Raising a lower bound with T1 and T2 operators, a few at a time: 4 electrons in 4 orbitals of Fe(O)H₂ with its Fe–H4 bond stretched to 2.50 Å

Fe(O)H₂, trigonal planar at the metal, with its Fe–H4 bond stretched from 1.60 to 2.50 Å. Bond lengths in Å: Fe–O 1.61. We keep 4 electrons in 4 localized ROHF/def2-SVP orbitals of the triplet, and freeze the other 32. Filled in the mean field: 1 = σ(O–Fe–H4). Half filled: 2 = d(Fe), 3 = d′(Fe). Empty: 4 = σ*(O–Fe–H4).

Let a_p and b_p remove an up and a down electron from orbital p, and E_pq = a_p†a_q + b_p†b_q. Then H = Σ h_pq E_pq + ½ Σ (pq|rs) (E_pq E_rs − δ_qr E_ps) is defined by these rounded integrals, with h_pq = h_qp and (pq|rs) = (qp|rs) = (rs|pq). Any others are set to zero. That can drop small repulsion integrals, apart from their mean field, which we add to h. With that and the rounding, this H is only a model of the active space. Energies are in millihartree.
h11 = −1277, h22 = −2108, h33 = −2081, h44 = −1346, h13 = 30, h14 = −28, h34 = 4
(11|11) = 370, (11|22) = 269, (11|33) = 270, (11|44) = 300, (22|22) = 932, (22|33) = 863, (22|44) = 411, (33|33) = 921, (33|44) = 398, (44|44) = 447
(13|13) = 2, (14|14) = 105, (23|23) = 32, (24|24) = 7, (34|34) = 9
(11|13) = −6, (11|14) = −53, (11|34) = −3, (22|13) = −11, (22|14) = 44, (22|34) = −4, (33|13) = −13, (33|14) = 37, (33|34) = −14, (44|13) = −4, (44|14) = 83, (44|34) = −5
(23|24) = −5

E₀ is the lowest energy of this finite-basis H for 4 electrons with total spin 1. ⟨H⟩ is linear in the moments γ_pq = ⟨E_pq⟩ and Γ(pq|rs) = ⟨E_pq E_rs⟩ − δ_qr γ_ps, the spin-free one- and two-electron reduced density matrices (RDMs). As H is real, we can take the state to be real, with γ_pq = γ_qp and Γ(pq|rs) = Γ(rs|pq) = Γ(qp|sr). Minimizing ⟨H⟩ over all values of the moments that meet a chosen set of necessary conditions is a semidefinite program, and gives a lower bound (the variational 2-RDM method, or bootstrap).

Our operators are the excitations E_pq, the triplet excitations M_pq = √6 b_p†a_q, the singlet pairs S_pq = b_q a_p + b_p a_q, the triplet pairs T_pq = √6 a_q a_p, the hole pairs S† and T†, and c_p = √2 a_p and c†. The square roots only clear fractions. Averaging a state over all directions of its spin leaves γ and Γ unchanged, so we always do so, for trial states too. Then γ and Γ determine the averages of our operators' products, through ⟨a_p†a_q⟩ = γ_pq/2, ⟨a_p†b_r†b_s a_q⟩ = [2Γ(pq|rs) + Γ(ps|rq)]/6 and ⟨a_p†a_r†a_s a_q⟩ = [Γ(pq|rs) − Γ(ps|rq)]/6, and the same with a and b exchanged.

The N-representability conditions that we impose are:
- Sum rules, two for the number of electrons and one for the total spin: Σ γ_pp = 4, Σ_r Γ(pq|rr) = 3γ_pq and Σ Γ(pq|qp) = −4.
- The square O†O has ⟨O†O⟩ ≥ 0 for every real combination O of the operators in a chosen basis, so that their moment matrix ⟨A†B⟩ is positive semidefinite. It has a block for each type of operator, and the constant 1 counts as type E. Complete blocks give the P (S, T), Q (S†, T†) and G (E, M) conditions.

For a cubic operator O, the three-body terms cancel in the anticommutator {O†, O} = O†O + OO†, which we take as its square. So ⟨{O†, O}⟩ ≥ 0 is one more condition on the same moments (Erdahl). Cubic operators in the basis get blocks of their own, with entries ⟨{A†, B}⟩. The blocks Ec and Ma hold the products E_pq c_r (spin 1/2) and M_pq a_r (spin 3/2), and if complete they give the T2 condition. Sc and Ta hold S_pq c_r (spin 1/2) and T_pq a_r (spin 3/2), and give T1. Not all are independent, as S_pq c_r + S_qr c_p + S_rp c_q = 0.

This H is small enough to diagonalize, so we do that first. To make a trial state, we take the main kets of the exact lowest state, and optimize and round their amplitudes. This trial state, which we don't normalize, gives an upper bound. In its kets, pq creates the singlet pair a_p†b_q† + a_q†b_p†, pp creates a_p†b_p†, and a lone p creates a_p†.
ψ = 500|11 2 3⟩ − 149|44 2 3⟩ + 88|14 2 3⟩ + 9|24 1 3⟩ − 9|34 1 2⟩ + 5|11 2 4⟩ + 5|33 2 4⟩ + 4|33 1 2⟩ − 4|44 1 2⟩
Its energy is U ≈ −4497.330, and its correlation energy, counted from its first ket, is 31. The orbitals hold 1.80, 1.00, 1.00 and 0.20 electrons. By the gap we mean U minus the lower bound, and by a gain or loss a rise or fall of the lower bound. We also use E₀ to judge our progress and decide when to stop.

We start with every linear and quadratic operator in the basis. The bound is then −4498.106.

At each step we look for single operators or small groups that would rule out the current minimizer, and shortlist them, mainly by cheap estimates that use ψ. We try each candidate by solving again, and keep the one that raises the bound most per operator. Those that we show or work through are picked afterwards: the winner, and a sample that favours large gains and violations. Choices are made before rounding, and ties or very near ties are broken arbitrarily. Gains, losses and computed bounds follow from the rounded gaps, so a very small gain or loss shows as zero. Moments, matrix entries, weights and other diagnostics are each rounded from unrounded values, so they can disagree in the last digits, or show as zero when small. Numbers are computed in floating point unless they are called proved. Proved bounds are rounded outwards, and the windows between them come from the printed numbers, as do percentages. By the minimizer we mean the optimal moments, taken near their analytic centre if they aren't unique.

The dual solution is a certificate: it writes ⟨H⟩ as the bound plus nonnegative terms, such as weighted squares. A term's slack is its value in ψ, so the slacks add up to the gap and show where the bound, or ψ, falls short. In a tight certificate, an operator's square can therefore have a large weight only if the operator nearly annihilates ψ. A certificate's split into squares isn't unique, so squares that we quote in different places can come from different splits. If a square averages to −v at the minimizer, forcing it up to zero should raise the bound by about kv²/2, where k is its stiffness. A new operator often gains more than that, since it allows other squares too. One extra solve gives the stiffness of every square: 1/k = gᵀ(∇²Φ)⁻¹g, where g is the gradient of that average with respect to the independent moments, and Φ = −μ Σ log det is the interior-point solver's barrier, summed over the blocks and scalar inequalities, at the central path's point with μ = gap/200.

Step 1. The gap is 0.776. We try 22 candidates, and show 10.
Terms with most slack, taking at most one from each block: the square of E11 + 0.92 E33 + 0.9 E44 − 2.89 + … with weight 43 has 0.30; the square of M11 − 0.86 M44 − 0.45 M14 + 0.43 M41 + … with weight 12 has 0.26.
(a) The minimizer has Γ(34|43) = −0.21 (−0.11 in ψ; coefficient 9 in ⟨H⟩). For A = E34c1,
⟨{A†, A}⟩ = 2γ33 − Γ(11|33) + Γ(11|44) + 2Γ(34|43) = −0.13
So O = A has ⟨{O†, O}⟩ = −0.13, against 0.027 in ψ.
Adding E34c1 would give the enlarged matrix the lowest eigenvalue −0.13, whose eigenvector's square has stiffness 76, which suggests a gain of 0.64. It gains 0.153.
(b) The minimizer has Γ(12|21) = −0.81 (−0.89 in ψ; coefficient 0 in ⟨H⟩). For A = M11a2 and B = M12a4,
⟨{A†, A}⟩ = 3γ11 − 3Γ(11|11) − Γ(11|22) − 2Γ(12|21) = −0.05
⟨{A†, B}⟩ = 3Γ(11|14) + Γ(12|24) − Γ(14|22) = 0.50, ⟨{B†, B}⟩ = 3γ11 − 2Γ(11|22) − 2Γ(11|44) − Γ(12|21) − Γ(14|41) + Γ(22|44) − Γ(24|42) = 2.70
So O = A − 0.2B has ⟨{O†, O}⟩ = −0.14, against 0.029 in ψ.
Adding M11a2 and M12a4 would give eigenvalue −0.14 and stiffness 32, so we expect 0.31. They gain 0.115, and separately they gain 0.036 and 0.000.
(c) The minimizer has Γ(34|43) = −0.21 (−0.11 in ψ; coefficient 9 in ⟨H⟩). For A = S34c1,
⟨{A†, A}⟩ = 4 − 2γ11 − 2γ33 − 2γ44 + Γ(11|33) + Γ(11|44) + 2Γ(33|44) + 2Γ(34|43) = −0.13
So O = A has ⟨{O†, O}⟩ = −0.13, against 0.026 in ψ.
Adding S34c1 would give eigenvalue −0.13 and stiffness 77, so we expect 0.65. It gains 0.154.
Gains from other candidates: E12c2 → 0.151; E32c4 → 0.113; E43c3 → 0.141; M11a2 → 0.036; M11a2 and M41a2 → 0.117; S22c4 → 0.150; T12a4 → 0.064.
We keep S34c1, which takes three electrons from σ(O–Fe–H4), d′(Fe) and σ*(O–Fe–H4).

Step 2. The gap is 0.622. We try 25 candidates.
The off-diagonal moments that lower the minimizer's energy most, relative to ψ, are Γ(14|33) = 0.187 (0.194 in ψ; coefficient 74 in ⟨H⟩), Γ(14|14) = −0.527 (−0.523 in ψ; coefficient 105 in ⟨H⟩), Γ(24|42) = −0.16 (−0.11 in ψ; coefficient 7 in ⟨H⟩) and Γ(14|44) = −0.0846 (−0.0826 in ψ; coefficient 166 in ⟨H⟩).
As a check, we then solve for each operator not yet in block Sc, with these gains: S11c2 → 0.000; S11c3 → 0.016; S11c4 → 0.001; S12c3 → 0.000; S12c4 → 0.000; S13c2 → 0.000; S13c4 → 0.001; S14c2 → 0.000; S14c3 → 0.001; S22c1 → 0.003; S22c3 → 0.005; S22c4 → 0.152; S23c1 → 0.000; S23c4 → 0.000; S24c1 → 0.084; S24c3 → 0.000; S33c1 → 0.228; S33c2 → 0.000; S33c4 → 0.000; S34c2 → 0.000; S44c1 → 0.003; S44c2 → 0.000; S44c3 → 0.017.
The best of these is also the best of our candidates. We keep S33c1, which takes three electrons from σ(O–Fe–H4) and d′(Fe). The new certificate has S33c1 in the square of S33c1 − 0.55 S34c1, with weight 2.8, and its cross terms with S33c1 supply −12 of the coefficient −28 of Γ(33|34) in ⟨H⟩.

Step 3. The gap is 0.394. We try 23 candidates, and show 6.
Slack in each block or other part of the certificate, leaving out any that rounds to zero: E 0.072, M 0.208, S 0.050, S† 0.015, T† 0.002, Sc 0.047.
The minimizer has Γ(24|42) = −0.18 (−0.11 in ψ; coefficient 7 in ⟨H⟩). For A = E24c1,
⟨{A†, A}⟩ = 2γ22 − Γ(11|22) + Γ(11|44) + 2Γ(24|42) = −0.11
So O = A has ⟨{O†, O}⟩ = −0.11, against 0.026 in ψ.
Adding E24c1 would give eigenvalue −0.11 and stiffness 21, so we expect 0.13. It gains 0.088.
Other candidates:
add | lowest eigenvector of the enlarged matrix | eigenvalue −v | eigenvector's square in ψ | k | kv²/2 | gain
M31a4 | M31a4 | −0.031 | 0.0020 | 31 | 0.015 | 0.014
S14c3 | 0.9 S33c1 + 0.3 S34c1 + 0.1 S14c3 | −0.0039 | 0.00003 | 480 | 0.004 | 0.006
S22c1 | 0.8 S34c1 − 0.6 S22c1 + 0.06 S33c1 | −0.012 | 0.016 | 100 | 0.007 | 0.010
S24c1 | S24c1 | −0.10 | 0.026 | 21 | 0.11 | 0.088
S44c1 | 0.7 S34c1 − 0.7 S44c1 + … | −0.011 | 0.017 | 390 | 0.024 | 0.026
We keep E24c1, which takes two electrons from σ(O–Fe–H4) and σ*(O–Fe–H4) and puts one into d(Fe).

Step 4. The gap is 0.306. We try 30 candidates, and show 9.
Terms with most slack: the square of S34c1 − 0.44 S33c1 with weight 3.4 has 0.08; the square of M11 − 0.88 M44 + 0.42 M41 − 0.4 M14 + … with weight 9.0 has 0.07; the square of E23 + 0.21 E32 − 0.17 E24 + … with weight 29 has 0.05.
The minimizer has Γ(24|42) = −0.125 (−0.110 in ψ; coefficient 7 in ⟨H⟩), γ22 = 1.000, Γ(11|11) = 1.75, Γ(11|14) = 0.28, Γ(11|22) = 1.796, Γ(11|44) = 0.047 and Γ(12|24) = −0.14. For O = E24c1 − 0.1 E21c1,
⟨{O†, O}⟩ = [2γ22 − Γ(11|22) + Γ(11|44) + 2Γ(24|42)] + 0.01[γ22 + Γ(11|11) − Γ(11|22)] − 0.2[Γ(11|14) + Γ(12|24)] = 0.001 + 0.010 − 0.028 = −0.017, against 0.0080 in ψ.
Adding E21c1 would give eigenvalue −0.022 and stiffness 360, so we expect 0.087. It gains 0.043.
Other candidates:
add | eigenvector | −v | in ψ | k | kv²/2 | gain
E23c1 | 0.7 E24c1 − 0.7 E23c1 | −0.016 | 0.012 | 250 | 0.032 | 0.035
E31c4, E34c1 | 0.8 E34c1 − 0.6 E31c4 | −0.046 | 0.0011 | 59 | 0.062 | 0.059
M11a2, M12a4, M41a2 | M11a2 − 0.1 M12a4 + 0.1 M41a2 | −0.065 | 0.0020 | 46 | 0.10 | 0.040
M21a4 | M21a4 | −0.019 | 0.0017 | 140 | 0.025 | 0.019
S11c3 | S34c1 + 0.1 S33c1 + 0.07 S11c3 | −0.020 | 0.0060 | 77 | 0.015 | 0.055
S13c4 | 0.8 S34c1 − 0.6 S13c4 + 0.1 S33c1 | −0.048 | 0.0002 | 59 | 0.068 | 0.066
S14c3 | 0.9 S34c1 + 0.3 S14c3 + 0.2 S33c1 | −0.022 | 0.0005 | 410 | 0.10 | 0.066
S24c1, S44c2 | S24c1 − 0.08 S44c2 | −0.022 | 0.0060 | 340 | 0.082 | 0.043
We keep S13c4, which takes three electrons from σ(O–Fe–H4), d′(Fe) and σ*(O–Fe–H4). The new certificate has S13c4 in the square of S34c1 − 0.32 S33c1 − 0.27 S13c4, with weight 2.8, and its cross terms with S13c4 supply 1.5 of the coefficient 2 of Γ(13|31) in ⟨H⟩.

Step 5. The gap is 0.240. We try 28 candidates, and show 9.
Slack by part: E 0.050, M 0.038, S 0.029, S† 0.013, T† 0.012, Ec 0.075, Sc 0.023.
(a) The minimizer has Γ(24|42) = −0.125 (−0.110 in ψ; coefficient 7 in ⟨H⟩). For A = E24c1 and B = E21c4,
⟨{A†, A}⟩ = 2γ22 − Γ(11|22) + Γ(11|44) + 2Γ(24|42) = 0
⟨{A†, B}⟩ = −γ22 − Γ(12|21) + Γ(14|41) − Γ(24|42) = 0.059, ⟨{B†, B}⟩ = 2γ22 + Γ(11|44) + 2Γ(12|21) − Γ(22|44) = 0.06
So O = A − 0.6B has ⟨{O†, O}⟩ = −0.049, against 0.0002 in ψ.
Adding E21c4 would give eigenvalue −0.036 and stiffness 140, so we expect 0.091. It gains 0.156.
(b) The minimizer has Γ(24|42) = −0.125 (−0.110 in ψ; coefficient 7 in ⟨H⟩). For A = S24c1 and B = S12c4,
⟨{A†, A}⟩ = 4 − 2γ11 − 2γ22 − 2γ44 + Γ(11|22) + Γ(11|44) + 2Γ(22|44) + 2Γ(24|42) = 0.000
⟨{A†, B}⟩ = −2 + γ11 + γ22 + γ44 − Γ(11|22) − Γ(12|21) + Γ(14|41) − Γ(22|44) − Γ(24|42) = 0.059, ⟨{B†, B}⟩ = 4 − 2γ11 − 2γ22 − 2γ44 + 2Γ(11|22) + Γ(11|44) + 2Γ(12|21) + Γ(22|44) = 0.06
So O = A − 0.6B has ⟨{O†, O}⟩ = −0.049, against 0.0002 in ψ.
Adding S12c4 and S24c1 would give eigenvalue −0.035 and stiffness 140, so we expect 0.086. They gain 0.154, though neither helps alone.
Gains from other candidates: E24c4 → 0.062; M31a4 → 0.031; S11c3 → 0.025; S11c3 and S44c3 → 0.045; S22c3 → 0.010; S22c4 → 0.000; T13a4 → 0.042.
We keep E21c4, which takes two electrons from σ(O–Fe–H4) and σ*(O–Fe–H4) and puts one into d(Fe).

Step 6. The gap is 0.084. We try 23 candidates, and show 6.
Slack by part: E 0.044, M 0.002, S 0.030, S† 0.006, Ec 0.001, Sc 0.001.
Terms with most slack: the square of S44 + 0.64 S22 + 0.53 S14 + 0.45 S33 + … with weight 15 has 0.030; the square of E23 − 0.12 E24 + 0.12 E32 + … with weight 41 has 0.027.
The minimizer has γ44 = 0.2025 (0.2010 in ψ) and γ13 = 0.0006 (0.0015 in ψ; coefficient 60 in ⟨H⟩). For A = S34c1, B = S33c4 and C = S13c4,
⟨{A†, A}⟩ = 4 − 2γ11 − 2γ33 − 2γ44 + Γ(11|33) + Γ(11|44) + 2Γ(33|44) + 2Γ(34|43) = 0.027
⟨{A†, B}⟩ = 2γ13 − 2Γ(13|33) + 2Γ(14|43) = −0.0043, ⟨{B†, B}⟩ = 8 − 8γ33 − 4γ44 + 4Γ(33|33) + 4Γ(33|44) = 0.003
⟨{A†, C}⟩ = −2 + γ11 + γ33 + γ44 − Γ(11|33) − Γ(13|31) + Γ(14|41) − Γ(33|44) − Γ(34|43) = 0.0417, ⟨{B†, C}⟩ = −4γ13 + 4Γ(13|33) + 2Γ(13|44) = 0.004, ⟨{C†, C}⟩ = 4 − 2γ11 − 2γ33 − 2γ44 + 2Γ(11|33) + Γ(11|44) + 2Γ(13|31) + Γ(33|44) = 0.064
So O = A + 0.9B − 0.7C has ⟨{O†, O}⟩ = −0.010, against 0.0009 in ψ.
Adding S33c4 would give eigenvalue −0.0044 and stiffness 92, so we expect 0.001. It gains 0.003.
Other candidates:
add | eigenvector | −v | in ψ | k | kv²/2 | gain
E23c1 | 0.7 E23c1 − 0.6 E24c1 + 0.3 E21c4 | −0.010 | 0.0002 | 230 | 0.012 | 0.019
M31a4, M41a4 | 0.7 M31a4 + 0.7 M41a4 | −0.010 | 0.0024 | 340 | 0.017 | 0.016
S11c3, S44c3 | S13c4 − 0.1 S33c1 − 0.1 S34c1 + 0.08 S11c3 + … | −0.021 | 0.0012 | 15 | 0.003 | 0.021
S22c4 | 0.7 S22c4 + 0.6 S34c1 − 0.4 S13c4 + 0.05 S33c1 | −0.0025 | 0.00007 | 84 | <0.001 | 0.000
S44c1 | 0.7 S44c1 − 0.5 S34c1 + 0.4 S13c4 − 0.1 S33c1 | −0.019 | 0.0001 | 200 | 0.036 | 0.035
We keep S44c1, which takes three electrons from σ(O–Fe–H4) and σ*(O–Fe–H4).

With 6 operators added, the bound is −4497.379 and the gap is 0.049. We stop here, because little is left to gain in this way.

To judge what completing one block would gain, we can add up kv²/2 over the negative eigenvectors that it would have at the last minimizer:
block | lowest eigenvalue | Σ kv²/2 | gain
Ec | −0.020 | 0.060 | 0.048
Ma | −0.0059 | <0.001 | 0.000
Sc | −0.022 | 0.018 | 0.040
Ta | 0.0023 | 0 | 0.000
Completing every cubic block would leave a gap of 0.001.

To see which of the first 5 choices still matter, we take each out of the final basis in turn:
operators | gain when added | loss if removed now
S34c1 | 0.154 | 0.582
S33c1 | 0.228 | 0.217
E24c1 | 0.088 | 0.313
S13c4 | 0.066 | 0.232
E21c4 | 0.156 | 0.170

Call an orbital full if it holds over 1.5 electrons in ψ, empty if under 0.5, and otherwise half-full. This is what the bound loses when a whole class of operators is taken out of the basis, leaving aside the constant and any linear operators:
block | takes electrons from | puts them into | operators | loss
Ec | empty, full | half-full | 2 | 0.313
Sc | empty, full, half-full | – | 2 | 0.582
Sc | full, half-full, half-full | – | 1 | 0.217
Sc | empty, empty, full | – | 1 | 0.035

The sum-of-squares certificate for the conditions that we chose, rounded to rational numbers and verified in exact arithmetic, proves E₀ ≥ −4497.379. These are some of its main squares:
weight | operator | slack
171 | E11 + 0.96 E44 − 0.14 E14 − 1.84 + … | 0.001
80 | S11† − 0.43 S14† + 0.23 S44† + … | 0.008
54 | S14 + 0.6 S44 + 0.15 S33 − 0.07 S22 + … | 0.001
29 | E14 + 0.31 E44 + 0.3 E41 − 0.29 E33 + … | 0.002
5.7 | S34c1 − 0.63 S13c4 − 0.32 S33c1 − 0.26 S44c1 | <0.0001
5.1 | E24c1 − 0.61 E21c4 | 0.001
The sum E11 + E44 counts the electrons in σ(O–Fe–H4) and σ*(O–Fe–H4) together, and that number fluctuates much less than its parts: its variance is 0.0003 in ψ, against 0.32 for E11 alone.
To see why S11† and S44† go together, note that S11†|44 2 3⟩ = S44†|11 2 3⟩. These kets have amplitudes −149 and 500 in ψ, so they cancel in S11† + 0.3 S44†. Its square averages to 0.0004 in ψ, against 0.31 for S11† alone.
Note that E14|44 2 3⟩ = E41|11 2 3⟩. These kets have amplitudes −149 and 500 in ψ, so they cancel in E14 + 0.3 E41. Its square averages to 0.10 in ψ, against 0.24 for E14 alone.

With the trial state, we have proved −4497.379 ≤ E₀ ≤ −4497.329, a window of 0.050, or 0.16% of ψ's correlation energy. Our earlier diagonalization gave E₀ ≈ −4497.330, so the lower bound is off by 0.049 and the upper by 0.001.